Quantum Max Cut on a 3-regular graph with 12 vertices and 18 edges, with weights

On 12 qubits, hᵢⱼ = (1 − SWAPᵢⱼ)/2 projects on a singlet. Bound the top eigenvalue λ of Σ w hᵢⱼ over the 18 edges:
w = 3 on 1–4, 1–9, 3–4, 8–9, 8–12, 11–12
w = 2 on 2–3, 4–5, 5–6, 5–7, 6–7, 7–8, 9–10, 10–11
w = 1 on 1–2, 2–10, 3–12, 6–11

Bounds are rounded outwards (lower ones down, upper ones up). Percentages come from the printed bounds, and the share of λ that the matching achieves is rounded down.

Any state's score bounds λ from below. A maximum cut, {1,3,5,8,10,11} | {2,4,6,7,9,12}, misses 6–7, 10–11, and scores 34/2 as a product state. Singlets on the matching 1–9, 2–10, 3–4, 5–6, 7–8, 11–12 leave 1/4 on the other edges, and score 14 + 24/4 = 20.

From above, a star of d edges has Σh ≤ (d+1)/2, so the positive parts of 2⟨h⟩ − 1 form a fractional matching. Its dual, yᵢ + yⱼ ≥ w with y = 3/2 on {1,3,4,8,9,11,12}, 1 on {5,6,7} and 1/2 on {2,10}, gives λ ≤ (38 + 14.5)/2 = 26.25.

Squares of Hermitian operators are nonnegative, and expand by h² = h and {hᵢⱼ, hᵢₖ} = (hᵢⱼ + hᵢₖ − hⱼₖ)/2.
  (5 − h₁,₂ − 3(h₁,₄ + h₁,₉))² = 25 − 6h₁,₂ − 15(h₁,₄ + h₁,₉) − 1.5(h₂,₄ + h₂,₉) − 4.5h₄,₉, weight 16
  (6 − 2h₁,₂ − 4h₂,₃ − 3h₂,₁₀)² = 36 − 13h₁,₂ − 22h₂,₃ − 18h₂,₁₀ − 4h₁,₃ − 3h₁,₁₀ − 6h₃,₁₀, weight 11
  (5 − 3(h₂,₃ + h₃,₄) − h₃,₁₂)² = 25 − 15(h₂,₃ + h₃,₄) − 6h₃,₁₂ − 4.5h₂,₄ − 1.5(h₂,₁₂ + h₄,₁₂), weight 16
  (2 − (h₁,₄ + h₃,₄ + h₄,₅))² = 4 − 2(h₁,₄ + h₃,₄ + h₄,₅) − 0.5(h₁,₃ + h₁,₅ + h₃,₅), weight 240
  (6 − 4h₇,₈ − 2h₈,₉ − 3h₈,₁₂)² = 36 − 22h₇,₈ − 13h₈,₉ − 18h₈,₁₂ − 4h₇,₉ − 6h₇,₁₂ − 3h₉,₁₂, weight 22
  (2 − (h₁,₉ + h₈,₉ + h₉,₁₀))² = 4 − 2(h₁,₉ + h₈,₉ + h₉,₁₀) − 0.5(h₁,₈ + h₁,₁₀ + h₈,₁₀), weight 217
  (7 − 3(h₂,₁₀ + h₉,₁₀) − 4h₁₀,₁₁)² = 49 − 22.5(h₂,₁₀ + h₉,₁₀) − 28h₁₀,₁₁ − 4.5h₂,₉ − 6(h₂,₁₁ + h₉,₁₁), weight 2
  (7 − 2h₆,₁₁ − 4(h₁₀,₁₁ + h₁₁,₁₂))² = 49 − 16h₆,₁₁ − 28(h₁₀,₁₁ + h₁₁,₁₂) − 4(h₆,₁₀ + h₆,₁₂) − 8h₁₀,₁₂, weight 15
  (8 − 2h₃,₁₂ − 5(h₈,₁₂ + h₁₁,₁₂))² = 64 − 18h₃,₁₂ − 37.5(h₈,₁₂ + h₁₁,₁₂) − 5(h₃,₈ + h₃,₁₁) − 12.5h₈,₁₁, weight 8
  (3 − 2(h₅,₆ + h₅,₇ + h₆,₇))² = 9 − 6(h₅,₆ + h₅,₇ + h₆,₇), weight 80
The weighted sum is ≥ 0, with constant 16×25 + 11×36 + 16×25 + 240×4 + 22×36 + 217×4 + 2×49 + 15×49 + 8×64 + 80×9 = 5881. Dropping non-edges, each coefficient of −h should reach 240w:
  1–2: 16×6 + 11×13 = 239, short by 1
  1–4: 16×15 + 240×2 = 720
  1–9: 16×15 + 217×2 = 674, short by 46
  2–3: 11×22 + 16×15 = 482
  2–10: 11×18 + 2×22.5 = 243
  3–4: 16×15 + 240×2 = 720
  3–12: 16×6 + 8×18 = 240
  4–5: 240×2 = 480
  5–6: 80×6 = 480
  5–7: 80×6 = 480
  6–7: 80×6 = 480
  6–11: 15×16 = 240
  7–8: 22×22 = 484
  8–9: 22×13 + 217×2 = 720
  8–12: 22×18 + 8×37.5 = 696, short by 24
  9–10: 217×2 + 2×22.5 = 479, short by 1
  10–11: 2×28 + 15×28 = 476, short by 4
  11–12: 15×28 + 8×37.5 = 720
Since h ≤ 1, λ ≤ (5881 + 76)/240 < 24.8209.

Diagonalization certifies 22.7425 ≤ λ ≤ 22.7426. Measured from the lower end, the stars are 15% off and these squares 9.1%. At level k of a hierarchy, a semidefinite program finds the best sum of squares of degree-k polynomials in Paulis or swaps:
  Pauli level 1 (66 moments): λ ≤ 33.2186, 46% off
  swap level 1 (1551 moments, 1 s): λ ≤ 23.4208, 3.0% off
  Pauli level 2 (1551 moments, 2 s): λ ≤ 22.9848, 1.1% off

Uncertified ⟨h⟩ at swap level 1 (in brackets, the top eigenstate): 0.56 (0.57) on 1–2, 0.66 (0.67) on 1–4, 0.71 (0.66) on 1–9, 0.73 (0.67) on 2–3, 0.60 (0.68) on 2–10, 0.67 (0.74) on 3–4, 0.44 (0.36) on 3–12, 0.60 (0.44) on 4–5, 0.57 (0.83) on 5–6, 0.57 (0.53) on 5–7, 0.35 (0.10) on 6–7, 0.58 (0.56) on 6–11, 0.70 (0.78) on 7–8, 0.56 (0.52) on 8–9, 0.62 (0.54) on 8–12, 0.62 (0.71) on 9–10, 0.55 (0.28) on 10–11, 0.73 (0.83) on 11–12. The relaxation puts 17.559 on the 55 pairs within {1…5,7…12}, where a total spin ≥ 1/2 allows (11 − 1)(11 + 3)/8 = 17.5. That constraint alone gains almost nothing.

By the printed squares alone, the matching achieves 20/24.8209 ≥ 80.5% of λ.